A moment hierarchy for spins 1 on a polyhedron of 14 triangles and 6 quadrilaterals

All 15 sites have spin s = 1. H = Σ J Sᵢ·Sⱼ over 33 bonds:
J = 1 on the path 1–2–…–15, 1–3, 1–5, 1–6, 2–6, 2–7, 3–8, 4–9, 4–10, 4–15, 5–13, 7–13, 8–11, 8–12, 9–11, 10–14, 10–15, 11–14, 12–14, 13–15
It has 1.4×10⁷ states and 6 site symmetries. Enclose its ground-state energy E₀.

Bounds are rounded outwards (lower ones down, upper ones up). Gaps and percentages come from the printed bounds.

Luttinger–Tisza. As a matrix, J + diag(μ) ⪰ 0 for μ = 1.42 on {1,2,6}, 3.22 on {3,5,7}, 3.69 on {4,8,13}, 2.56 on {9,12,15} and 1.58 on {10,11,14}. Then H + ½Σ μSᵢ² is a sum of squares, and E₀ ≥ −½Σ μ s(s+1) = −½(3×1.42×2 + 3×3.22×2 + 3×3.69×2 + 3×2.56×2 + 3×1.58×2) ≥ −37.410. With s² instead, unentangled states have ⟨H⟩ ≥ −18.705.

Or split H into solvable pieces and their symmetry images, and add up the minima. S(A) sums the spins on the sites A:
  S₄·S(3,5,9,10,15) ≥ −1×(5 + 1) = −6; likewise S₈·S(3,7,9,11,12) and S₁₃·S(5,7,12,14,15)
  0.5 S(1,2,3)² ≥ 0; likewise S(1,5,6)² and S(2,6,7)²
  0.5 S(9,10,11)² ≥ 0; likewise S(10,14,15)² and S(11,12,14)²
Subtract the squares' s(s+1) terms, 9×2 = 18. So E₀ ≥ −3×6 − 18 = −36. Luttinger–Tisza's optimum would make S₄·S(3,5,9,10,15) ≈ −7.4, below its minimum.

Singlets on 1–6, 2–7, 4–15, 5–13, 8–12, 9–11, 10–14 give E₀ ≤ −7×2 = −14.

Matrix-product states of spin 0 keeping 10, 30, 100 and 300 multiplets (6 s) certify E₀ ≤ −24.492, −24.813, −24.834 and −24.835. From below, minimize ⟨H⟩ over moments that obey ⟨O†O⟩ ≥ 0 for O in a growing span of operators, and two commutator conditions that any ground state meets. Quadratics are Sᵢ·Sⱼ, Sᵢ×Sⱼ and the symmetric traceless tensors SᵢᵃSⱼᵇ (also with i = j). Gaps are relative to the best trial energy, −24.835:
  the identity and the 15 spins, which is Luttinger–Tisza with the best μ (25 moments, <0.1 s): E₀ ≥ −37.318, gap 50%
  + quadratics on the 33 bonds (352 moments, 0.2 s): E₀ ≥ −26.443, gap 6.5%
  + quadratics on 78 pairs within distance 2 (955 moments, 1 s): E₀ ≥ −26.005, gap 4.7%
  + quadratics on all 105 pairs (1035 moments, 2 s): E₀ ≥ −25.918, gap 4.4%
  + ⟨[H, Sᵢ·Sⱼ×Sₖ]⟩ = 0 (1035 moments, 2 s): E₀ ≥ −25.878, gap 4.2%
  + ⟨[O†, [H, O]]⟩ ≥ 0 (1035 moments, 7 s): E₀ ≥ −25.741, gap 3.6%
So −1.7161 ≤ E₀/15 ≤ −1.6556. Entanglement gains at least −18.705 + 24.835 = 6.13, and the enclosure's width, 0.906, is 15% of that.

The quadratics gain 11.4 in reaching −25.918. That bound falls to −27.040 (10% of the gain lost) without Sᵢ·Sⱼ, falls to −31.241 (47% of the gain lost) without Sᵢ×Sⱼ and falls to −25.949 (under 1% of the gain lost) without the tensors.

Uncertified mean ⟨Sᵢ·Sⱼ⟩ in the last relaxation (trial state in brackets), for 42 of the 105 pairs:
  distance 1: −0.336 (−0.124) on 3 pairs like 1–2, −0.930 (−0.960) on 6 pairs like 1–3, −1.100 (−1.111) on 6 pairs like 3–4, −1.070 (−1.104) on 6 pairs like 4–9, −0.057 (0.044) on 3 pairs like 4–10, −0.668 (−0.604) on 6 pairs like 9–10, −0.650 (−0.642) on 3 pairs like 10–11
  distance 2: 0.663 (0.664) on 3 pairs like 1–4
  distance 3: −0.368 (−0.526) on 6 pairs like 1–9
The pieces' gap of 45% arises as the trial state's unrounded correlations give S₄·S(3,5,9,10,15) ≈ −4.4 against −6, 0.5 S(1,2,3)² ≈ 0.96 against 0 and 0.5 S(9,10,11)² ≈ 1.2 against 0.

With ⟨H⟩ at most the trial energy, quadratics and commutators certify that in any ground state ⟨Sᵢ·Sⱼ⟩, averaged over the 3 pairs like 4–10, is in [−0.74, 0.557], which leaves its sign open. Likewise S(S+1) ≤ 5.3, so the total spin is at most 1.